24 strictly correlated electrons in a power-law cloud with an exponential core

In continuous three-dimensional space, 24 electrons have a density ρ that is the sum of a part ∝ exp(−2r), holding 4, and a part ∝ (1 + r²/100)⁻⁴, holding 20. Pairs at distance d repel with w = exp(−d/5)/d. V is the least mean repulsion of any plan, a joint distribution of the 24 positions with density ρ.

Bounds on V are rounded outwards (lower ones down, upper ones up), and percentages come from the printed numbers unless stated otherwise.

A first bound uses only ∫r²ρ = 4·3 + 20·100 = 2012. As Σ_{i<j} d² = 24Σ|r_i|² − |Σr_i|², the mean d² of the 276 pairs is at most (2/23)·2012 ≈ 175, and since w is falling and convex in d², V is at least 276 times w at that d²: V ≥ 1.48.

Upper bounds. The mean number N(r) within r is 1, 2, … at r = 0.845, 1.27, 1.72, 2.25, 2.85, 3.45, 4.00, 4.51, 5.00, 5.47, 5.93, 6.40, 6.88, 7.38, 7.91, 8.48, 9.10, 9.81, 10.6, 11.6, 12.9, 14.7, 18.0. Cut ρ into 2400 thin shells of equal weight, deal them into 100 equally likely configurations, optimize each one's angles and rotate it at random. Placing electrons at N(r) = t, 1 + t, 2 + t, … for 0 < t < 1 gives V ≤ 9.3741, the zigzag t, 2 − t, 2 + t, 4 − t, 4 + t, … gives 9.3171, and annealing the deal gives 9.3055 (47 s).

Lower bounds. Suppose w ≥ g = u(r) + u(r′) + Σ_{l≤L} K_l(r, r′) P_l(cos θ) at all radii and mutual angles θ, where each kernel K_l is positive semidefinite. Summed over all pairs and self-pairs, its term is a sum of squared multipole moments, which average at least those of ρ (zero for l > 0). So V ≥ 23∫ρu + ½∬ρρK₀ − ½Σ∫ρK_l(r, r). A semidefinite program finds g in 22 radial splines, and interval arithmetic checks it everywhere, lowering it slightly where needed. Gaps to the best plan are relative to its repulsion:
L | unknowns | V ≥ | gap | time | g at r = r′ = 6.4
0 | 253 | 5.3253 | 43% | 5 s | 0.00604
1 | 506 | 8.3167 | 11% | 10 s | 0.01789 + 0.02097 cos θ
2 | 759 | 8.9675 | 3.6% | 17 s | 0.02421 + 0.03215 cos θ + 0.01398 P₂
3 | 1012 | 9.2329 | 0.78% | 28 s | 0.02920 + 0.04134 cos θ + 0.02479 P₂ + 0.00958 P₃
4 | 1265 | 9.2826 | 0.25% | 33 s | 0.03164 + 0.04636 cos θ + 0.03132 P₂ + 0.01475 P₃ + 0.00419 P₄
6 | 1771 | 9.2861 | 0.21% | 52 s | 0.03234 + 0.04781 cos θ + 0.03335 P₂ + 0.01663 P₃ + 0.00572 P₄ + 0.00095 P₅ + 0.00001 P₆
8 | 2277 | no gain | 0.21% | 80 s | 0.03225 + 0.04759 cos θ + 0.03304 P₂ + 0.01639 P₃ + 0.00557 P₄ + 0.00089 P₅ + 0.00002 P₆ + 0.00004 P₇ + 0.00005 P₈

So 9.2861 ≤ V ≤ 9.3055. What follows is uncertified. In the best plan, multipole fluctuations account for 4% of the unrounded gap (l = 1), 4% (l = 2), 5% (l = 3), 6% (l = 4) and 4% (l = 5). The rest is any other l, w − g on the plan's pairs, and discretization.

The bound's derivative approximates the Kantorovich potential v = δV/δρ; a trap −v would balance the repulsion. The last three columns are averages over the best plan, for an electron at r and for the count within r:
r | N(r) | ρ | v − v(27) | outward force | distance to nearest neighbour | count's variance
0.41 | 0.21 | 0.58 | 2.89 | 0.46 | 1.5 | 0.2
0.66 | 0.61 | 0.36 | 2.76 | 0.60 | 1.6 | 0.2
1.8 | 3.16 | 0.049 | 2.02 | 0.58 | 1.9 | 0.3
3.3 | 5.75 | 0.012 | 1.33 | 0.35 | 3.0 | 0.6
4.6 | 8.18 | 0.0077 | 0.955 | 0.24 | 3.8 | 1.0
5.8 | 10.72 | 0.0051 | 0.711 | 0.17 | 4.6 | 0.4
7 | 13.25 | 0.0033 | 0.532 | 0.13 | 5.3 | 0.4
8.4 | 15.87 | 0.0019 | 0.378 | 0.092 | 6.3 | 0.7
10 | 18.24 | 0.0010 | 0.256 | 0.063 | 7.1 | 0.5
13 | 21.06 | 0.00031 | 0.122 | 0.030 | 9.0 | 0.4
21 | 23.44 | 1.9×10⁻⁵ | 0.0148 | 0.0045 | 15 | 0.2
27 | 23.80 | 3.4×10⁻⁶ | 0 | 0.0011 | 20 | 0.2

How closely the rounded series for g follow w at r = r′ = 6.4:
θ | w | L = 1 | L = 2 | L = 4
15° | 0.42852 | 0.03815 | 0.06784 | 0.11932
30° | 0.15561 | 0.03605 | 0.06079 | 0.09625
45° | 0.07665 | 0.03272 | 0.05044 | 0.06794
60° | 0.04344 | 0.02838 | 0.03854 | 0.04324
75° | 0.02701 | 0.02332 | 0.02695 | 0.02664
90° | 0.01808 | 0.01789 | 0.01722 | 0.01755
105° | 0.01292 | 0.01246 | 0.01030 | 0.01282
120° | 0.00983 | 0.00741 | 0.00639 | 0.00979
150° | 0.00682 | −0.00027 | 0.00510 | 0.00637
180° | 0.00604 | −0.00308 | 0.00604 | 0.00604

Each program's dual is a relaxed pair distribution. In any plan 24 + 2⟨Σ_{i<j} P_l(cos θ)⟩ is a mean square, but these distributions need to keep it nonnegative only for l ≤ L:
l | L = 1 | L = 2 | L = 4 | plan
1 | 1.0 | 0.3 | 0.5 | 0.3
2 | −238 | 2.8 | 1.5 | 1.5
3 | 55 | −221 | 4 | 4
4 | 212 | 195 | 19 | 16
5 | −14 | 5 | −51 | 7
6 | −117 | 164 | 121 | 67